Is there a bond in the 7iπg state of Li₂⁵⁺?

An electron in ℝ³ has H = −½Δ − 3/r_A − 3/r_B in atomic units, with A and B fixed R apart. In ξ = (r_A+r_B)/R and η = (r_B−r_A)/R, the level that becomes 7i in the united atom, 7iπg, has axial angular momentum m = 1, no node in ξ and 5 nodes in η. With its energy E(R), does W = E + 9/R have a well, or dip under its limit at infinite R?

Bounds are rounded outwards (lower ones down, upper ones up), with distances after "good to" rounded up. The percentage and the limit on t come from the printed numbers, and are rounded down.

At large R, 7iπg becomes the antisymmetric pair of n = 4 parabolic states with n₁ = 0, n₂ = 2, at −9/32. There W ≈ −9/32 + 6/R − 12/R² − 24/R³ (uncertified), which repels at long range through the charges 3 and 2 of the fragments.

With E = −2p²/R², 2r_Ar_B(H−E) is the sum of X = −∂(ξ²−1)∂ + 1/(ξ²−1) + p²(ξ²−1) − 6Rξ on ξ > 1 and Y = −∂(1−η²)∂ + 1/(1−η²) + p²(1−η²) on |η| < 1. X's lowest eigenvalue α and Y's sixth β grow with p and cancel at the level, so 7iπg lies above a trial energy exactly when α + β > 0 there. On Laguerre and Legendre series, X and Y are diagonal plus a sum of squares. Dropping the squares beyond a cut gives exact floors under α and β, and zeroing the coefficients beyond it gives ceilings. At R = 20, cuts at N Laguerre and L Legendre terms of the right parity give:
N | L | W ≥ | W ≤ | above −9/32?
2 | 4 | −0.059 | 0.005 | yes
2 | 5 | −0.025 | −0.006 | yes
3 | 6 | −0.009 | −0.007 | yes

By the virial theorem the product RE falls as R grows, with slope −⟨−½Δ⟩. So a floor under E at R keeps W ≥ −9/32 inwards as far as (RE + 9)/(−9/32). From R = 120:
E(120) ≥ −0.308, so RW ≥ 120×(−0.308) + 9 = −27.96, good to 100.
E(100) ≥ −0.313, so RW ≥ 100×(−0.313) + 9 = −22.3, good to 80.
E(80) ≥ −0.321, so RW ≥ 80×(−0.321) + 9 = −16.68, good to 60.
E(60) ≥ −0.335, so RW ≥ 60×(−0.335) + 9 = −11.1, good to 40.
E(40) ≥ −0.365, so RW ≥ 40×(−0.365) + 9 = −5.6, good to 20.
E(20) ≥ −0.458, so RW ≥ 20×(−0.458) + 9 = −0.16, good to 1.
E(1) ≥ −0.369, so RW ≥ 1×(−0.369) + 9 = 8.631, which isn't negative.
These 7 steps (0.1 s) prove W ≥ −9/32 for all R ≤ 120. They exclude neither a well above −9/32 nor one beyond 120. The 6/R alone would allow steps of 6/(9/32) ≈ 21.3; the first is 20, and the shortest but the last 19.

At R = 20, E ≤ −0.4578 lies at least 0.176 under −9/32, which is at least 39.1% of the repulsion 9/20. Multiplying both charges by t and dividing R by t multiplies E by t² and the repulsion by t³, so 7iπg would dip under its limit for t < 0.391.